How heavy must a charge −0.9 be to bind to a hydrogen atom?

In atomic units and in the continuum, two distinguishable particles around a fixed centre 3 have H = p₁²/2 + p₂²/(2m) − 1/r₁₃ − 0.9/r₂₃ + 0.9/r₁₂. Bound m*, the infimum of the masses m for which H has a level below its continuum.

Final and intermediate bounds are rounded outwards (lower ones down, upper ones up), with their coefficients rounded in the safe direction. Gaps come from the printed bounds.

1. Projection. For m ≤ 25/27 the threshold is −1/2, and states with particle 1 outside e^(−r) have at least −1/8 − 0.405m ≥ −1/2. With P the projector on that orbital, 1/r₁₂ ≥ P/√(r² + 1.74²), where r = r₂₃, by Cauchy–Schwarz and ⟨r₁₃²⟩ = 3 ≤ 1.74². So nothing binds unless particle 2 binds in −W, with rW = 0.9(1 − u/√(1 + u²)) and u = r/1.74.

2. Hardy. Nothing binds if r²W ≤ 1/(8m). The slope of u²/√(1 + u²) is u(u² + 2)/(1 + u²)^(3/2), which rises until u = √2 and then stays above 1. The maximum of u − u²/√(1 + u²) lies at or below u = 0.79, since 0.79·2.6241/1.6241^(3/2) ≥ 1. There it equals u²/(1 + u²)^(3/2), which increases up to √2. So it's at most 0.79²/1.6241^(3/2) ≤ 0.302, and m* ≥ 1/(8·0.9·1.74·0.302) ≥ 0.264.

3. Bargmann. Binding needs 2m∫rW₊dr > 1. The integral is 0.9·1.74·[u − √(1 + u²)] between 0 and ∞, or 1.566, so m* ≥ 1/(2·1.566) = 250/783 ≥ 0.319.

4. Glaser, Grosse, Martin and Thirring. Binding needs 6m²∫r³W₊²dr ≥ 1. Here ∫u(1 − u/√(1 + u²))₊²du = ln(2) − 1/2 ≤ 0.194, so m* ≥ 1/(0.9·1.74·√(6·0.194)) ≥ 0.591.

5. Binding at m = 0.99. The two atoms now lie at −1/2 and −0.40095, and E is the bottom of H's spectrum. Any state's mean energy bounds E from above. Put r₁₂ = x + y, r₁₃ = x + z, r₂₃ = y + z, with volume r₁₂r₁₃r₂₃ dx dy dz. For the weight exp(−αx − βy − γz), let Π = αβγ. In units of 1/Π³, the overlap (the integral of 1) is 2(α + β + γ)(αβ + αγ + βγ) − 4Π, and the integral of 1/r₁₂ is 2α²β² + (α + β + γ)Π. By parts, ψ = e^(−F) has ⟨p²⟩ = ⟨∇²F⟩/2. Between two exponentials with exponents a, b and a′, b′ at a particle, its p² gives (a + b)(a′ + b′) − (ab′ + a′b)(1 − cos θ), with θ the angle there, and the integral of 1 − cos θ₁ is 4α²(β + γ). Take ψ = φ + χ/3, with φ = exp(2r₁₂ − 6r₁₃ − 7r₂₃) and χ = exp(−7r₁₃ − r₂₃).
φ² has (α, β, γ) = (8, 10, 26), Π = 2080 and overlap 2·44·548 − 4·2080 = 39904. 1/r₁₂ gives 2·80² + 91520 = 104320, 1/r₁₃ gives 2·208² + 91520 = 178048 and 1/r₂₃ gives 2·260² + 91520 = 226720.
Then p₁² gives −2·104320 + 6·178048 = 859648 and p₂² gives −2·104320 + 7·226720 = 1378400. The kinetic energy is (1/2)·859648 + (50/99)·1378400 = 111472576/99 and the net attraction is −0.9·104320 + 178048 + 0.9·226720 = 288208.
φχ has (α, β, γ) = (11, 6, 21), Π = 1386 and overlap 2·38·423 − 4·1386 = 26604. 1/r₁₂ gives 2·66² + 52668 = 61380, 1/r₁₃ gives 2·231² + 52668 = 159390 and 1/r₂₃ gives 2·126² + 52668 = 84420. The three 1 − cos θ give 13068, 4608 and 29988.
Then p₁² gives 28·26604 + 14·13068 = 927864 and p₂² gives 5·26604 + 2·4608 = 142236. The kinetic energy is (1/2)·927864 + (50/99)·142236 = 5893452/11 and the net attraction is −0.9·61380 + 159390 + 0.9·84420 = 180126.
χ² has (α, β, γ) = (14, 2, 16), Π = 448 and overlap 2·32·284 − 4·448 = 16384. 1/r₁₂ gives 2·28² + 14336 = 15904, 1/r₁₃ gives 2·224² + 14336 = 114688 and 1/r₂₃ gives 2·32² + 14336 = 16384.
Then p₁² gives 7·114688 = 802816 and p₂² gives 16384. The kinetic energy is (1/2)·802816 + (50/99)·16384 = 40558592/99 and the net attraction is −0.9·15904 + 114688 + 0.9·16384 = 115120.
Relative to φ², the other two have the weights (2/3)·(1040/693)³ ≈ 2.25324832 and (1/9)·(65/14)³ ≈ 11.1202219. The sums are about 282043.13 for the norm, 6888967.8 for the kinetic energy and 1974236.6 for the attraction.
Multiplying the exponents by λ gives ⟨H⟩ ≤ 24.4253λ² − 6.99976λ. At λ ≈ 0.1433, E ≤ −6.99976²/(4·24.4253) ≤ −0.50149. That is below −1/2.

Result: 0.591 ≤ m* ≤ 0.99. Relative to the mass at which the two atoms are degenerate, 100/81, the gaps are 58.8% (Hardy), 54.4% (Bargmann) and 32.3% (squared potential).

Second case. Two distinguishable particles around a fixed centre 3 have H = p₁²/2 + p₂²/(2m) − 1/r₁₃ − 1/r₂₃ + 1/r₁₂.

1. Projection. For m ≤ 3/4 the threshold is −1/2, and states with particle 1 outside e^(−r) have at least −1/8 − m/2 ≥ −1/2. With P the projector on that orbital, 1/r₁₂ ≥ P/√(r² + 1.74²), where r = r₂₃, by Cauchy–Schwarz and ⟨r₁₃²⟩ = 3 ≤ 1.74². So nothing binds unless particle 2 binds in −W, with rW = (1 − u/√(1 + u²)) and u = r/1.74.

2. Hardy. Nothing binds if r²W ≤ 1/(8m). The maximum of u − u²/√(1 + u²) lies at or below u = 0.79, since 0.79·2.6241/1.6241^(3/2) ≥ 1. There it equals u²/(1 + u²)^(3/2), which increases up to √2. So it's at most 0.79²/1.6241^(3/2) ≤ 0.302, and m* ≥ 1/(8·1.74·0.302) ≥ 0.237.

3. Bargmann. Binding needs 2m∫rW₊dr > 1. The integral is 1.74·[u − √(1 + u²)] between 0 and ∞, or 1.74, so m* ≥ 1/(2·1.74) = 25/87 ≥ 0.287.

4. Glaser, Grosse, Martin and Thirring. Binding needs 6m²∫r³W₊²dr ≥ 1. Here ∫u(1 − u/√(1 + u²))₊²du = ln(2) − 1/2 ≤ 0.194, so m* ≥ 1/(1.74·√(6·0.194)) ≥ 0.532.

5. Binding at m = 0.9. The two atoms now lie at −1/2 and −0.45, and E is the bottom of H's spectrum. Take ψ = φ + 0.4χ, with φ = exp(3r₁₂ − 9r₁₃ − 11r₂₃) and χ = exp(−12r₁₃ − 2r₂₃).
φ² has (α, β, γ) = (12, 16, 40), Π = 7680 and overlap 2·68·1312 − 4·7680 = 147712. 1/r₁₂ gives 2·192² + 522240 = 595968, 1/r₁₃ gives 2·480² + 522240 = 983040 and 1/r₂₃ gives 2·640² + 522240 = 1341440.
Then p₁² gives −3·595968 + 9·983040 = 7059456 and p₂² gives −3·595968 + 11·1341440 = 12967936. The kinetic energy is (1/2)·7059456 + (5/9)·12967936 = 96607232/9 and the net attraction is −595968 + 983040 + 1341440 = 1728512.
φχ has (α, β, γ) = (18, 10, 34), Π = 6120 and overlap 2·62·1132 − 4·6120 = 115888. 1/r₁₂ gives 2·180² + 379440 = 444240, 1/r₁₃ gives 2·612² + 379440 = 1128528 and 1/r₂₃ gives 2·340² + 379440 = 610640. The three 1 − cos θ give 57024, 20800 and 129472.
Then p₁² gives 72·115888 + 36·57024 = 10396800 and p₂² gives 16·115888 + 6·20800 = 1979008. The kinetic energy is (1/2)·10396800 + (5/9)·1979008 = 56680640/9 and the net attraction is −444240 + 1128528 + 610640 = 1294928.
χ² has (α, β, γ) = (24, 4, 28), Π = 2688 and overlap 2·56·880 − 4·2688 = 87808. 1/r₁₂ gives 2·96² + 150528 = 168960, 1/r₁₃ gives 2·672² + 150528 = 1053696 and 1/r₂₃ gives 2·112² + 150528 = 175616.
Then p₁² gives 12·1053696 = 12644352 and p₂² gives 2·175616 = 351232. The kinetic energy is (1/2)·12644352 + (5/9)·351232 = 58655744/9 and the net attraction is −168960 + 1053696 + 175616 = 1060352.
Relative to φ², the other two have the weights 0.8·(64/51)³ ≈ 1.580955 and 0.16·(20/7)³ ≈ 3.731778. The sums are about 658605.7 for the norm, 45011890 for the kinetic energy and 7732733 for the attraction.
Multiplying the exponents by λ gives ⟨H⟩ ≤ 68.3443λ² − 11.7410λ. At λ ≈ 0.08590, E ≤ −11.7410²/(4·68.3443) ≤ −0.50425. That is below −1/2.

Result: 0.532 ≤ m* ≤ 0.9. Relative to the mass at which the two atoms are degenerate, 1, the gaps are 66.3% (Hardy), 61.3% (Bargmann) and 36.8% (squared potential).